Casimir inequalities for a spin-(5/2, ½, ½, ½) Heisenberg strip with four sites, one square and two pentagons per cell

Each cell n ∈ ℤ has spins aₙ, bₙ, cₙ and dₙ of lengths 5/2, ½, ½ and ½ (ħ = 1), and

H = Σₙ [aₙ·bₙ + 2 (aₙ·cₙ + cₙ·aₙ₊₁ + bₙ·dₙ + bₙ·bₙ₊₁ + dₙ·aₙ₊₁)].

Bound the ground-state energy per cell, e, in exact rationals by adding angular momenta.

Bounds and percentage ranges are rounded outwards (lower ends down, upper ends up), but a fraction's decimal after ≈ is rounded to the nearest. The gap and percentages come from the printed bounds.

Averaged over n, let x = ⟨aₙ·bₙ⟩, y = ⟨aₙ·cₙ⟩, z = ⟨cₙ·aₙ₊₁⟩, u = ⟨bₙ·dₙ⟩, v = ⟨bₙ·bₙ₊₁⟩ and w = ⟨dₙ·aₙ₊₁⟩, so that e = x + 2y + 2z + 2u + 2v + 2w. A block here is two groups of spins, with one coupling inside each and one between them. The pairs in a group of total length A add up to [A(A + 1) − Σs(s + 1)]/2, and groups of lengths A ≥ B have a scalar product in [−B(A + 1), AB]. A block's lowest level is a linear inequality on the means, and a linear program combines these.

Single bonds give x ≥ −7/4, y ≥ −7/4, z ≥ −7/4, u ≥ −3/4, v ≥ −3/4 and w ≥ −7/4, so e ≥ −7/4 − 7/2 − 7/2 − 3/2 − 3/2 − 7/2 = −61/4 = −15.25.

Blocks of three spins:
- b₂·(b₁ + a₂) ≥ −½×(3 + 1), so x + v ≥ −2 (the last optimum had −5/2).
- c₁·(a₁ + a₂) ≥ −½×(5 + 1), so y + z ≥ −3 (was −7/2).
- d₁·(b₁ + a₂) ≥ −½×(3 + 1), so u + w ≥ −2 (was −5/2).
- b₂·(b₁ + b₃) ≥ −½×(1 + 1), so v ≥ −1/2 (was −3/4).
Then e = (x + v) + 2(y + z) + 2(u + w) + v ≥ −2 − 6 − 4 − 1/2 = −25/2 = −12.5. An optimal point is x = −3/2, y = −7/4, z = −5/4, u = −1/4, v = −1/2, w = −7/4.

Blocks of four spins:
- b₂·(b₁ + a₂ + b₃) ≥ −½×(7/2 + 1), so x + 2v ≥ −9/4 (was −5/2).
Then e = (x + 2v) + 2(y + z) + 2(u + w) ≥ −9/4 − 6 − 4 = −49/4 = −12.25. An optimal point is x = −5/4, y = −7/4, z = −5/4, u = −1/4, v = −1/2, w = −7/4. Such blocks of five or six gain nothing in x, y, z, u, v and w alone.

Bring in the uncoupled p = ⟨bₙ·cₙ⟩ and q = ⟨bₙ·aₙ₊₁⟩, which must cancel in the end:
- With b₁ + c₁ of length 0 or 1, 2 a₁·(b₁ + c₁) + 7 b₁·c₁ is at least 0 − 21/4 = −21/4 or −7 + 7/4 = −21/4, so 2x + 2y + 7p ≥ −21/4.
- With c₁ + a₂ of length 2 or 3, −6 b₁·(c₁ + a₂) + c₁·a₂ is at least −6 − 7/4 = −31/4 or −9 + 5/4 = −31/4, so z − 6p − 6q ≥ −31/4.
- With b₁ + a₂ of length 2 or 3, 6 d₁·(b₁ + a₂) + b₁·a₂ is at least −9 − 7/4 = −43/4 or −12 + 5/4 = −43/4, so 6u + 6w + q ≥ −43/4.
Then e = (1/21)(2x + 2y + 7p) + (19/21)(x + 2v) + (40/21)(y + z) + (5/126)z + (1/18)(z − 6p − 6q) + (1/3)(6u + 6w + q) + (4/21)v ≥ −1/4 − 57/28 − 40/7 − 5/72 − 31/72 − 43/12 − 2/21 = −341/28 ≈ −12.1786. An optimal point is x = −5/4, y = −5/4, z = −7/4, u = −1/4, v = −1/2, w = −12/7, p = −1/28, q = 29/28.

All two-group blocks of up to six among nine consecutive spins (ordered a₁, b₁, c₁, d₁, a₂, …), with 32 unknowns, give e ≥ −11.3208 from 26 inequalities, a separate certificate that is not printed. The uncoupled p and q were picked with hindsight, by trying subsets of the means in this program's certificate.

From above, take products of blocks in which two groups at full length are coupled to their least total spin. The projection theorem gives the moments, and a bond between blocks has their product. Periods of 1 and 2 cells were searched.
- Single spins, repeated every two cells: point a₁, a₂, b₂ up and b₁, c₁, d₁, c₂, d₂ down. Then x = (−5/4 + 5/4)/2 = 0, y = −5/4, z = −5/4, u = (1/4 − 1/4)/2 = 0, v = −1/4 and w = −5/4, so e ≤ −8.
- Pairs, repeated every two cells: couple b₁ with b₂ to a singlet, so that ⟨b₁·b₂⟩ = −3/4; couple a₂ with d₁ to total spin 2, pointing up, so that ⟨d₁·a₂⟩ = −7/4, ⟨aᶻ₂⟩ = 7/3 and ⟨dᶻ₁⟩ = −1/3; likewise a₃ with d₂, pointing up; point c₁, c₂ down. Then x = 0, y = −7/6, z = −7/6, u = 0, v = (−3/4 + 0)/2 = −3/8 and w = −7/4, so e ≤ −107/12 ≈ −8.9167.
- Up to five spins, repeated every cell: couple a₂ with c₁ + d₁ + b₂ (spin 3/2) to total spin 1, pointing up, so that, for example, ⟨c₁·a₂⟩ = −7/4, ⟨aᶻ₂⟩ = 7/4 and ⟨cᶻ₁⟩ = −1/4. Then x = −7/4, y = −7/16, z = −7/4, u = 1/16, v = 1/16 and w = −7/4, so e ≤ −75/8 = −9.375.

Numerically, locally translation-invariant density matrices on 9 spins certify e ≥ −10.919 (2 s for the best cluster tried), and a matrix-product state of bond dimension 32 certifies e ≤ −10.694 (3 s). The gap between the rational bounds −11.3208 (from all two-group blocks) and −75/8 is 1.95, about 18% of |e| ≈ 10.694. By the numerical bounds, the rational lower bound's own error is 20 to 33% of that gap.

The matrix-product state has x = −0.9757, y = −1.3947, z = −1.3947, u = −0.0796, v = −0.2840, w = −1.7062, p = 0.0756 and q = 0.0696 (uncertified). Its excess over −341/28 is the sum of each inequality's slack times its multiplier:

inequality | slack | multiplier | product
2x + 2y + 7p ≥ −21/4 | 1.0384 | 1/21 | 0.0494
x + 2v ≥ −9/4 | 0.7063 | 19/21 | 0.6390
y + z ≥ −3 | 0.2106 | 40/21 | 0.4011
z ≥ −7/4 | 0.3553 | 5/126 | 0.0141
z − 6p − 6q ≥ −31/4 | 5.4841 | 1/18 | 0.3047
6u + 6w + q ≥ −43/4 | 0.1048 | 1/3 | 0.0349
v ≥ −1/2 | 0.2160 | 4/21 | 0.0411

These products, from the rounded means, add up to 1.4843.

With coupling J on the y, z, u, v and w bonds, e = x + Jy + Jz + Ju + Jv + Jw. Leaving out the uncoupled pairs, the inequalities above give:

J | optimal x, y, z, u, v, w | e ≥
0 to 2 | −7/4, −7/4, −5/4, −1/4, −1/4, −7/4 | −7/4 − (21/4)J
2 to 4 | −5/4, −7/4, −5/4, −1/4, −1/2, −7/4 | −5/4 − (11/2)J